Spectral gap of wires joined as a pentagonal prism

The wires are AB, AE, BG, CD, DE, DI, EJ, FG, FJ, GH, HI, IJ of length 1; AF, BC, CH of length 2. The Hamiltonian is −d²/dx², with ψ continuous and outgoing slopes that add up to zero at each vertex, so λ₁ = 0. Bound the gap λ₂. Does an extra wire raise it or lower it?

Bounds are rounded outwards (lower ones down, upper ones up). Percentages and ratios come from the printed bounds.

No single cut disconnects the graph, so rearrangement compares it with a ring of the same length 18: λ₂ ≥ π²/81 ≥ 0.121.

From above, take ψ linear on each wire, with A = −8, B = −3, C = 11, D = 6, E = −3, F = −9, G = −3, H = 6, I = 4, J = −4.

wire | ℓ | ∫ψ′² | ∫ψ | ∫ψ²
AB | 1 | 25 | −11/2 | 97/3
AE | 1 | 25 | −11/2 | 97/3
AF | 2 | 1/2 | −17 | 434/3
BC | 2 | 98 | 8 | 194/3
BG | 1 | 0 | −3 | 9
CD | 1 | 25 | 17/2 | 223/3
CH | 2 | 25/2 | 17 | 446/3
DE | 1 | 81 | 3/2 | 9
DI | 1 | 4 | 5 | 76/3
EJ | 1 | 1 | −7/2 | 37/3
FG | 1 | 36 | −6 | 39
FJ | 1 | 25 | −13/2 | 133/3
GH | 1 | 81 | 3/2 | 9
HI | 1 | 4 | 5 | 76/3
IJ | 1 | 64 | 0 | 16/3
all | 18 | 482 | −1/2 | 2027/3

With its mean removed, λ₂ ≤ 482/(2027/3 − (−1/2)²/18) = 34704/48647 ≤ 0.7134.

On all such functions, ∫ψ′² − 0.69∫ψ² has the diagonal (1.58, 1.58, 0.85, 2.31, 2.31, 1.58, 2.31, 1.58, 2.31, 2.31) and the off-diagonals −1.115 for ℓ = 1 and −0.73 for ℓ = 2. Of its pivots 1.58, 0.793, 0.178, −4.67, 4.63, 1.45, 1.85, 1.39, 0.673, 0.563, one is negative, so these functions' gap exceeds 0.69. The rest of a general ψ vanishes at the vertices, adds its energy without a cross term, and costs at least π²/4. By Cauchy–Schwarz, 1/λ₂ ≤ 1/0.69 + 4/π², so λ₂ ≥ 0.5392. Dividing the wires into equal elements, the same two arguments give:

length | nodes | lower | upper | width/upper | time
1 | 13 | 0.606 | 0.646 | 6.2% | 1 ms
1/2 | 31 | 0.6121 | 0.6219 | 1.6% | 2 ms
1/4 | 67 | 0.6135 | 0.6159 | 0.39% | 3 ms
1/8 | 139 | 0.61382 | 0.61443 | 0.099% | 10 ms

On a wire of length ℓ, a solution of energy k² is fixed by its end values, which allows an exact count. The number of levels below k² is Σ⌊kℓ/π⌋ plus the number of negative Gaussian pivots of the vertex matrix with diagonal Σ cot kℓ and off-diagonals −1/sin kℓ.

Here every kℓ is below π, so only the pivots count.

k | pivots, A to J | count
0.78353 | 2.01, 1.01, 0.024, −80.3, 4.61, 1.74, 2.36, 1.70, 0.791, 0.00078 | 1
0.78354 | 2.01, 1.01, 0.024, −80.7, 4.61, 1.74, 2.36, 1.70, 0.791, −0.00015 | 2

The count alone gives 0.613919 ≤ λ₂ ≤ 0.613935, and its lower bound is 5.1 times the first one.

An extra wire adds both a connection and some length. The same count is repeated for four of the 45 pairs of vertices, starting where the trial ψ differs most.

added | ℓ | trial ψ at its vertices | new λ₂ ≥ | new λ₂ ≤ | change of midpoint
CF | 1 | 11, −9 | 0.77775 | 0.77776 | +27%
CF | 3 | 11, −9 | 0.65757 | 0.65758 | +7.1%
CF | 8 | 11, −9 | 0.18036 | 0.18037 | −71%
DJ | 1 | 6, −4 | 0.66100 | 0.66101 | +7.7%
DJ | 3 | 6, −4 | 0.56320 | 0.56321 | −8.3%
DJ | 8 | 6, −4 | 0.17204 | 0.17205 | −72%
GI | 1 | −3, 4 | 0.62391 | 0.62392 | +1.6%
GI | 3 | −3, 4 | 0.61504 | 0.61505 | +0.18%
GI | 8 | −3, 4 | 0.17759 | 0.17760 | −71%
HI | 1 | 6, 4 | 0.59871 | 0.59872 | −2.5%
HI | 3 | 6, 4 | 0.48799 | 0.48800 | −21%
HI | 8 | 6, 4 | 0.16397 | 0.16398 | −73%

Among these, the largest rise is 27%, for CF of length 1, and the largest fall is 73%, for HI of length 8.